Is there a gap in a qubit chain with the moves 001 ↔ 010 and 011 ↔ 110?

Each site of an infinite chain has the states |0⟩, |1⟩, and H = Σhᵢ, where hᵢ acts on 3 consecutive sites as 2P₁ + 3P₂ + P₃, with orthogonal projectors on
P₁: |001⟩ − 2|010⟩
P₂: |011⟩ − |110⟩
P₃: |101⟩
Bound Δ, the infimum of the positive spectrum over all finite defects and domain walls between zero-energy states.

All bounds are rounded outwards (lower ones down, upper ones up). The percentage width comes from the printed bounds, as does the percentage after “at least”, which is rounded down.

The moves conserve the count N(1). Up to period 3, the repeating patterns on which no term acts are 0 and 1.

Upper bounds. H maps a finite defect in such patterns only to other shapes and positions of it, and any positive level among these is at least Δ (z is the Bloch phase per step, tried at ±1). A search of hundreds of defects for low levels gave these examples:
- …111 0 111… only hops, in steps of 2. On it 2H = 8 − 3z − 3z⁻¹. At z = 1 this is 1.
- …000 1 000… only hops, in steps of 1. On it 5H = 10 − 4z − 4z⁻¹. At z = 1 this is 2/5.
- …000 11 000… reaches more than 1000 shapes. Keeping 3, 10, 40, 200, 1000 of them, always adding the narrowest neighbour (widths up to 4, 11, 41, 201, 1001), and minimizing ⟨H²⟩/⟨H⟩, which ignores zero modes, gives Δ ≤ 0.299, 0.2172, 0.2172, 0.2172, 0.2172, the last at z = 1.

On 4 sites, h₁+h₂ splits the strings on which it acts into connected classes:
0001 0010 0100: [[2,−4,0], [−4,10,−4], [0,−4,8]]/5, eigenvalues 0, 6/5, 14/5
0011 0101 0110 1100: [[19,−8,−15,0], [−8,26,0,0], [−15,0,30,−15], [0,0,−15,15]]/10, characteristic polynomial 20x⁴ − 180x³ + 491x² − 405x + 18, eigenvalues 0.0471, 1.43, 2.88, 4.64
0111 1101 (and 1 more with this spectrum): [[3,−3], [−3,5]]/2, characteristic polynomial 2x² − 8x + 3, eigenvalues (4 − √10)/2, (4 + √10)/2
1001 1010: [[2,−4], [−4,13]]/5, characteristic polynomial 5x² − 15x + 2, eigenvalues (15 − √185)/10, (15 + √185)/10

On 5 sites, h₁+h₂+h₃ has these lowest classes:
00011 00101 00110 01001 01010 01100 11000: [[19,−8,−15,0,0,0,0], [−8,30,0,−8,0,0,0], [−15,0,34,0,−8,−15,0], [0,−8,0,20,−8,0,0], [0,0,−8,−8,42,0,0], [0,0,−15,0,0,30,−15], [0,0,0,0,0,−15,15]]/10, eigenvalues 0.0776, 0.848, 1.57, 2.76, …
00111 01011 01101 01110 11001 11010: [[19,−8,−15,0,0,0], [−8,41,0,−15,0,0], [−15,0,40,0,−15,0], [0,−15,0,30,0,−15], [0,0,−15,0,19,−8], [0,0,0,−15,−8,41]]/10, characteristic polynomial (20x² − 120x + 143)(20x⁴ − 260x³ + 1043x² − 1271x + 330), eigenvalues 0.353, 1.52, (30 − √185)/10, (30 + √185)/10, …
01111 11011 11110: [[3,−3,0], [−3,8,−3], [0,−3,3]]/2, characteristic polynomial (2x − 3)(2x² − 11x + 3), eigenvalues (11 − √97)/4, 3/2, (11 + √97)/4
10001 10010 10100: [[2,−4,0], [−4,10,−4], [0,−4,13]]/5, characteristic polynomial 25x³ − 125x² + 144x − 4, eigenvalues 0.0285, 1.74, 3.23
10011 10101 10110 11100: [[19,−8,−15,0], [−8,36,0,0], [−15,0,40,−15], [0,0,−15,15]]/10, characteristic polynomial 20x⁴ − 220x³ + 759x² − 865x + 222, eigenvalues 0.358, 1.55, 3.77, 5.32

Lower bounds. Let εₘ be the least nonzero level of m consecutive terms with open ends. Terms more than 2 apart commute, so their products are ≥ 0, and ‖h‖ ≤ 3. Squaring the block and adding its translates, as Knabe did, then gives Δ ≥ (mεₘ − 2² × 3)/(m − 2), which no length below makes positive. More flexibly, a semidefinite program makes Σᵢⱼhᵢhⱼ/(m − |i − j|) − γΣhᵢ/m + Y⊗1 − 1⊗Y ≥ 0 on the block, where Y acts on the excited states of m − 1 terms, within each class of strings that they connect. Over all translates Y cancels and only distant products are missing, so H² ≥ γH and Δ ≥ γ.
m | largest matrix | εₘ ≥ | in the class of | unknowns in Y | γ | seconds
3 | 7 | 0.0284 | 10001 | 22 | fails (≈ −0.36) | 0.02
4 | 13 | 0.00662 | 100001 | 80 | 0.192 | 0.04
5 | 24 | 0.00161 | 1000001 | 283 | 0.203 | 0.09
6 | 46 | 0.000400 | 10000001 | 1015 | 0.2105 | 0.4
7 | 86 | 0.00009 | 100000001 | – | not run | 0.02
8 | 166 | 0.00002 | 1000000001 | – | not run | 0.05
9 | 314 | 0.000006 | 10000000001 | – | not run | 0.2

What mattered at m = 6. Each version of that inequality is limited by a worst block state (uncertified), whose products at distance 0, 1, … add up to about the best γ, in units of its energy. With Y = 0 it has 13, 19, 20, 19, 14, 15% of its energy on successive terms, whereas Y forces equal shares.
version | % of its energy in the leading parts of h | products by distance | γ
Y = 0 | P₁: 62, P₃: 32, P₂: 6 | 1.733, −0.902, −1.268, 0.001, 0.0001, ≈0 | none
no products beyond distance 2 | P₃: 78, P₂: 15, P₁: 7 | 1.3663, −0.6704, −0.6735 | 0.0223
full | P₁: 75, P₃: 25 | 1.753, −0.472, −1.073, 0.001, 0.001, 0.001 | 0.2105

So 0.2105 ≤ Δ ≤ 0.2172, a width of 3.1% of the upper bound. The level ε₉ ≤ 0.000007, with 55, 34, 9, 2, <1, <1, ≈0, ≈0, ≈0% of its energy on successive terms, lies at least 99% below Δ: the ends put it inside the bulk gap.